Lower bounds from smaller clusters, for charges (+3, +2, −1, −2, −2) of masses (∞, 1.5, 1, 1, 1)

Five point charges move in continuous three-dimensional space, with H = Σ pᵢ²/2mᵢ + Σᵢ<ⱼ qᵢqⱼ/rᵢⱼ and ħ = 1. Particles 1 to 5 have charges +3, +2, −1, −2, −2 and masses ∞, 1.5, 1, 1, 1. E is the bottom of the spectrum, with identical particles symmetric in space. Labels such as 13 name groups of particles. Bound E by splitting H.

Bounds are rounded outwards (lower ones down, upper ones up). Gaps, and percentages of them, come from the printed numbers.

If H is split into pieces, E is at least the sum of their ground energies. An attraction −g/r with kinetic energy νk²/2, where the momentum k is conjugate to the separation, has the ground energy −g²/(2ν). An isolated pair has ν = 1/mᵢ + 1/mⱼ:
attracting pairs | g | ν | energy alone
13 | 3 | 1 | −4.5
14, 15 | 6 | 1 | −18
23 | 2 | 5/3 | −1.2
24, 25 | 4 | 5/3 | −4.8

Drop the repulsions (12, 34, 35, 45) and divide each particle's kinetic energy equally among its attractions. Rounded down, the pairs get ν₁₃ = ν₁₄ = ν₁₅ = 0.5; ν₂₃ = ν₂₄ = ν₂₅ = 13/18, so E ≥ −½[9/0.5 + 2 × 36/0.5 + 4/(13/18) + 2 × 16/(13/18)] ≥ −105.924. Better, particle 2 gives 0.5 to 24 and 0.5 to 25; 3 gives 0.6 to 13 and 0.4 to 23; 4 gives 0.8 to 14 and 0.2 to 24; 5 gives 0.8 to 15 and 0.2 to 25. Then ν₁₃ = 0.6; ν₁₄ = ν₁₅ = 0.8; ν₂₃ = 0.4; ν₂₄ = ν₂₅ = 8/15, and E ≥ −½[9/0.6 + 2 × 36/0.8 + 4/0.4 + 2 × 16/(8/15)] = −87.500.

Any combination Σcₙpₙ with cⱼ − cᵢ = 1 (and c₁ = 0) is conjugate to the separation of i and j. A semidefinite program picks
k₁₃ = 0.06p₂ + p₃ + 0.011p₄ + 0.011p₅, ν₁₃ = 0.72
k₁₄ = 0.175p₂ + 0.03p₃ + p₄ + 0.028p₅, ν₁₄ = 0.856
k₁₅ = 0.175p₂ + 0.03p₃ + 0.028p₄ + p₅, ν₁₅ = 0.856
k₂₃ = −0.307p₂ + 0.693p₃ − 0.038p₄ − 0.038p₅, ν₂₃ = 0.559
k₂₄ = −0.588p₂ − 0.07p₃ + 0.412p₄ − 0.073p₅, ν₂₄ = 0.807
k₂₅ = −0.588p₂ − 0.07p₃ − 0.073p₄ + 0.412p₅, ν₂₅ = 0.807
To three decimals, Σνk² is 0.666p₂² + 0.998p₃² + 0.999p₄² + 0.999p₅² − 0.001p₂·p₃ + 0.001p₃·p₄ + 0.001p₃·p₅ + 0.001p₄·p₅, and twice the kinetic energy is 0.667p₂² + p₃² + p₄² + p₅². Unrounded, the latter minus the former is positive semidefinite. So E ≥ −½[9/0.72 + 2 × 36/0.856 + 4/0.559 + 2 × 16/0.807] ≥ −71.711.

A triple can also keep part of a repulsion. Each takes a positive part of the kinetic form, which fixes its three ν (rounded here, with their shares of the isolated values; the rest of each is spent in triples that lack that pair). Its energy is at least inf (hφ)/φ for its Hamiltonian h and any φ > 0 (Barta). Here log φ is a polynomial of 255 terms in compactified distances, and Bernstein expansions verify the infimum. With optimized shares:
134 (and likewise 135): potential −1.41/r₁₃ − 0.78/r₁₄ + 1.12/r₃₄, with ν₁₃ = 0.3886 (39%), ν₁₄ = 0.1297 (13%), ν₃₄ = 0.4090 (20%). Its pair 13 alone would have −2.558, and the triple is above −2.5732.
145: potential −3.24/r₁₄ − 3.24/r₁₅ + 3.52/r₄₅, with ν₁₄ = 0.4771 (48%), ν₁₅ = 0.4771 (48%), ν₄₅ = 0.8138 (41%). Its pair 14 alone would have −11.00, and the triple is above −11.1217.
234 (and likewise 235): potential −0.89/r₂₃ − 0.64/r₂₄ + 0.88/r₃₄, with ν₂₃ = 0.3575 (21%), ν₂₄ = 0.1985 (12%), ν₃₄ = 0.0322 (1.6%). Its pair 23 alone would have −1.108, and the triple is above −1.1163.
245: potential −0.4/r₂₄ − 0.4/r₂₅ + 0.48/r₄₅, with ν₂₄ = 0.1270 (7.6%), ν₂₅ = 0.1270 (7.6%), ν₄₅ = 0.0007 (0.035%). Its pair 24 alone would have −0.6299, and the triple is above −0.6398.
123: potential −0.18/r₁₃ − 0.22/r₂₃ + 0.12/r₁₂, with ν₁₃ = 0.09384 (9.4%), ν₂₃ = 0.12826 (7.7%), ν₁₂ = 0.00406 (0.61%). Its pair 23 alone would have −0.1887, and the triple is above −0.3003.
124 (and likewise 125): potential −1.98/r₁₄ − 2.96/r₂₄ + 2.94/r₁₂, with ν₁₄ = 0.3810 (38%), ν₂₄ = 0.8102 (49%), ν₁₂ = 0.0925 (14%). Its pair 24 alone would have −5.407, and the triple is above −5.4750.
So E ≥ −2 × 2.5732 − 11.1217 − 2 × 1.1163 − 0.6398 − 0.3003 − 2 × 5.4750 ≥ −30.391.

From above, 300 correlated Gaussians give E ≤ −26.163, in ball arithmetic. Relative to that energy:
pieces | E ≥ | gap | seconds
pairs, equal shares | −105.924 | 305% | –
pairs, tuned shares | −87.500 | 234% | –
pairs, mixed momenta | −71.711 | 174% | 0.05
triples | −30.391 | 16% | 140
Thus −30.391 ≤ E ≤ −26.163, from the row for triples. Triples close 91% of the gap that pairs leave.

The rest is uncertified. The triples' own trial energies add up to −30.084, so up to about 7.3% of their gap comes from bounding them, and the rest from the splitting. With the repulsions dropped, the best triples would give about −69.2. In the Gaussian state the repulsion is 9.48 (12), 3.78 (34, 35) and 10.1 (45), or 51% of the pairs' gap of 45.548. Each triple's mean in that state exceeds its bound. The last column is the loss, relative to |E|, of the best splitting without that triple and its copies.
triple | mean | excess, over all copies | loss without it
134 (×2) | −2.3082 | 0.5300 | 10%
145 | −10.3282 | 0.7935 | 32%
234 (×2) | −0.6973 | 0.8380 | 6.5%
245 | 0.1203 | 0.7601 | 1.6%
123 | −0.1443 | 0.1560 | under 0.5%
124 (×2) | −4.9000 | 1.1500 | 59%

The relaxations' optimal ⟨1/r⟩, beside the Gaussian state's:
pairs | coupling | pairs' optimum | triples' optimum | Gaussians
12 | +6 | dropped | 1.3 | 1.58
13 | −3 | 4.17 | 2.1 | 1.04
14, 15 | −6 | 7.01 | 4.0 | 4.71
23 | −2 | 3.58 | 1.7 | 1.04
24, 25 | −4 | 4.96 | 2.2 | 1.75
34, 35 | +2 | dropped | 0.85 | 0.944
45 | +4 | dropped | 1.1 | 2.52